Diffusion coefficient of an exclusion process with longer or concerted jumps

Each site of an infinite chain is empty (0) or holds a particle (1). Strings of adjacent sites change at these rates:
0100 ⇌ 0010: 4 both ways
0101 ⇌ 0011: 1 both ways
1100 ⇌ 1010: 1 both ways
1010 ⇌ 0101: 2 both ways
In equilibrium the sites are independent, and 0, 1 have probabilities 1/2, 1/2. Particles are conserved, so there is no gap: if nothing else is conserved, hydrodynamics predicts that a wave of small wave number k relaxes at the rate Dk². Bound the Green–Kubo coefficient D.

Bounds are rounded outwards (lower ones down, upper ones up). Percentages come from the printed bounds, and the one after “at least” is rounded down.

The density is 1/2, and the particle number's variance per site is χ = 1/4. By the Varadhan–Spohn formula, Dχ is the infimum of ΣPc(d + δG)². The sum is over the forward moves, of probability P, rate c and particle displacement d, and δG is the change in any weighted count G of local patterns. G = 0 gives Dχ ≤ (1/16)(4) + (1/16) + (1/16) + (1/16)(2)(4) = 7/8, so D ≤ 7/2.

Upper bounds. Let N count a pattern, with * for any site. Scaling one count optimally removes b²/A, where b = ΣPc·d·δG and A = ΣPc·δG². For G = N(1*11) − N(11*1), the flux Pc splits by (d, δG) as (1, −1): 9/128, (1, 0): 3/16, (1, 1): 13/128, (1, 2): 1/64, (2, 0): 9/128, (2, 1): 3/64, (2, 2): 1/128. The distinct gains from a pattern of up to 4 sites that contains no 0, alone or less its mirror image:
G | b | A | D ≤
N(1*11) | 3/32 | 11/64 | 3.296
N(1*11) − N(11*1) | 3/16 | 5/16 | 3.050

Lower bounds. Take other reversible rates a, of either sign, on the same moves, such that forward minus backward rates in a window equal h(window less its last site) − h(window less its first). Then ΣPa·δG = 0 for every G, and Cauchy–Schwarz gives Dχ ≥ (ΣPad)²/Σ(Pa²/c).
With each rule padded to 4 sites, take a = 1 for 0100→0010, 2 for 0101→0011, 2 for 1100→1010, 3 for 1010→0101. Then h = [*1*] + [*11] + 2[1*1] + [11*] − 3[111], where brackets test a pattern. So Dχ ≥ (11/16)²/(51/64), and D ≥ 121/51.
With each rule padded to 6 sites, take a = 5 for 001000→000100, 3 for 001001→000101, 3 for 101000→100100, 1 for 101001→100101, 4 for 001010→000110, 4 for 001011→000111, 2 for 101010→100110, 2 for 101011→100111, 4 for 011000→010100, 2 for 011001→010101, 4 for 111000→110100, 2 for 111001→110101, 5 for 010100→001010, 5 for 010101→001011, 5 for 110100→101010, 5 for 110101→101011. Then h = 5[**1**] − 2[**1*1] − [**11*] + 2[**111] + 2[*1**1] + 4[*1*1*] − 2[*1*11] − [*11**] − 3[*111*] + 2[1**1*] − 2[1*1**] − 2[11*1*] + 2[111**]. So Dχ ≥ (19/16)²/(141/64), and D ≥ 361/141.

Optimizing over all patterns, or all such rates, within a window:
sites | independent choices of a | D ≥ | D ≤ | seconds
2 | – | – | 3.500 | <0.01
3 | – | – | 3.500 | <0.01
4 | 2 | 2.374 | 3.050 | <0.01
5 | – | – | 2.981 | 0.02
6 | 4 | 2.562 | 2.965 | 0.07
7 | – | – | 2.957 | 0.3
8 | 10 | 2.831 | 2.954 | 1
10 | 34 | 2.917 | – | 1

So 2.917 ≤ D ≤ 2.954, a width of 1.3% of the upper bound. The uncorrelated estimate G = 0 is too high by at least 18%. With the same rates at other densities (a on 8 sites, G on 7):
density | bound from G = 0 | D ≥ | D ≤
1/10 | 4.140 | 4.022 | 4.049
1/4 | 4.125 | 3.652 | 3.764
3/4 | 2.125 | 1.843 | 1.871
9/10 | 0.9400 | 0.8855 | 0.8876